The fourth electron miniband of a CdZnSe/ZnSe superlattice with seven layers in 18.7 nm

At zero in-plane momentum, an electron's envelope u(z) has H = −(d/dz) p (d/dz) + V, with p = (38.1/m) meV nm² for a relative mass m. These model layers repeat without end:

layer | material | d (nm) | V (meV) | m
1 | ZnSe | 2 | 250 | 0.16
2 | Cd0.3Zn0.7Se | 3 | 0 | 0.14
3 | ZnSe | 2 | 250 | 0.16
4 | Cd0.3Zn0.7Se | 5 | 0 | 0.14
5 | ZnSe | 0.5 | 250 | 0.16
6 | Cd0.3Zn0.7Se | 5 | 0 | 0.14
7 | Cd0.15Zn0.85Se | 1.2 | 120 | 0.15

Enclose miniband 4 for all Bloch vectors, in meV.

All bounds are rounded outwards (lower ones down, upper ones up). Widths, gaps and percentages come from the printed bounds.

A free (Neumann) cut lets u jump, so it can only lower the levels. A hard (Dirichlet) one forces u = 0, and can only raise them. Neither leaves any dependence on the Bloch vector. Cutting all seven interfaces leaves boxes with levels V + p(jπ/d)², from j = 0 if free and j = 1 if hard. Here p ≈ 238.125, 272.1, 238.125, 272.1, 238.125, 272.1, 254.0 and pπ²/d² ≈ 587.5, 298.4, 587.5, 107.4, 9401, 107.4, 1741. Rounded outwards, the free levels start 0, 0, 0, 107, 107 and the hard ones 108, 108, 299, 430, 430.

Cutting through the middles of layers 1, 3 and 5 leaves three wells.

between layers | lowest free levels ≥ | lowest hard levels ≤
1 and 3 | 74.4, 270.1 | 120.3, 475.9
3 and 5 | 29.1, 147.9 | 71.3, 284.4
5 and 1 | 28.3, 137.0, 291.0 | 59.6, 228.8, 478.1

Sorted, these put miniband 4 in [137.0, 228.8] and miniband 5 above 147.9, which doesn't separate them.

Each level is certified by a count. A layer's solution with end values u and w gives ⟨H − E⟩ = a(u² + w²) − 2buw, where q = √(|E − V|/p), a = pq cot qd and b = pq/sin qd (hyperbolic if E < V). Adding these forms gives an exact Schur complement, a cyclic matrix in which neighbouring interfaces couple by −b (the last by +b if u is antiperiodic). So the levels below E number Σ ⌊qd/π⌋, over layers with E > V, plus that matrix's negative pivots (Wittrick–Williams).

By Floquet theory the bottom of miniband 4 is the fourth antiperiodic level. At E = 150.7, with p and q unrounded in the later columns:

layer | E − V | q | qd | a | b
1 | −99.3 | 0.6458 | 1.292 | 178.90 | 91.44
2 | 150.7 | 0.7441 | 2.232 | −157.71 | 256.68
3 | −99.3 | 0.6458 | 1.292 | 178.90 | 91.44
4 | 150.7 | 0.7441 | 3.721 | 309.68 | −370.02
5 | −99.3 | 0.6458 | 0.323 | 492.69 | 468.07
6 | 150.7 | 0.7441 | 3.721 | 309.68 | −370.02
7 | 30.7 | 0.3477 | 0.417 | 199.24 | 217.93

From the interface before layer 1, the diagonal is 378.14, 21.19, 21.19, 488.58, 802.37, 802.37, 508.92 and the corner entry 217.93. These rounded entries have pivots 378, −0.92, 71512, 488, 522, 383, 0.29, of the same signs as the exact ones, so the count is 2 + 1 = 3 and the bottom is above 150.7.

The top of miniband 4 is the fourth periodic level. At E = 157.7:

layer | E − V | q | qd | a | b
1 | −92.3 | 0.6226 | 1.245 | 175.05 | 93.08
2 | 157.7 | 0.7612 | 2.284 | −179.11 | 273.86
3 | −92.3 | 0.6226 | 1.245 | 175.05 | 93.08
4 | 157.7 | 0.7612 | 3.806 | 264.42 | −335.91
5 | −92.3 | 0.6226 | 0.311 | 491.53 | 468.64
6 | 157.7 | 0.7612 | 3.806 | 264.42 | −335.91
7 | 37.7 | 0.3853 | 0.462 | 196.37 | 219.40

From the interface before layer 1, the diagonal is 371.42, −4.06, −4.06, 439.47, 755.95, 755.95, 460.79 and the corner entry −219.40. These rounded entries have pivots 371, −27.4, 2735, 436, 497, 314, −0.72, of the same signs as the exact ones, so the count is 2 + 2 = 4 and the top is below 157.7.

Bisecting on the same count gives the levels for each choice of cut:

cut at | bottom ≥ | top ≤ | excess over the last row's width | time
every interface | 107 | 430 | 4595% | –
every barrier | 137.0 | 228.8 | 1234% | 0.5 s
middle of layer 1 only | 148.1 | 158.5 | 51% | 0.1 s on average
middle of layer 2 only | 95 | 222 | 1746% | –
middle of layer 3 only | 146.1 | 159.9 | 101% | –
middle of layer 4 only | 96.3 | 193.7 | 1316% | –
middle of layer 5 only | 144.7 | 212.0 | 878% | –
middle of layer 6 only | 95.7 | 158.3 | 810% | –
middle of layer 7 only | 139.3 | 178.5 | 470% | –
no cut | 150.73 | 157.61 | – | 74 ms

The free cut in layer 5 loses about 6.0 at the bottom. Adding γu² just after it and subtracting γu² just before it changes nothing in the uncut crystal, but makes the bound 148.60 at γ = 19, 150.73 at γ = 38 and 142.79 at γ = 76 meV nm. These γ are chosen from the uncut crystal's edge state, as about half, once and twice its p(du/dz)/u ≈ 37.9 there.

With no cut, the bottom is also at most 150.74 and the top at least 157.60, so the width lies in [6.86, 6.88]. Miniband 3 ends in [95.58, 95.59], so the gap below lies in [55.14, 55.16]. Miniband 5 starts in [221.95, 221.96], so the gap above lies in [64.34, 64.36].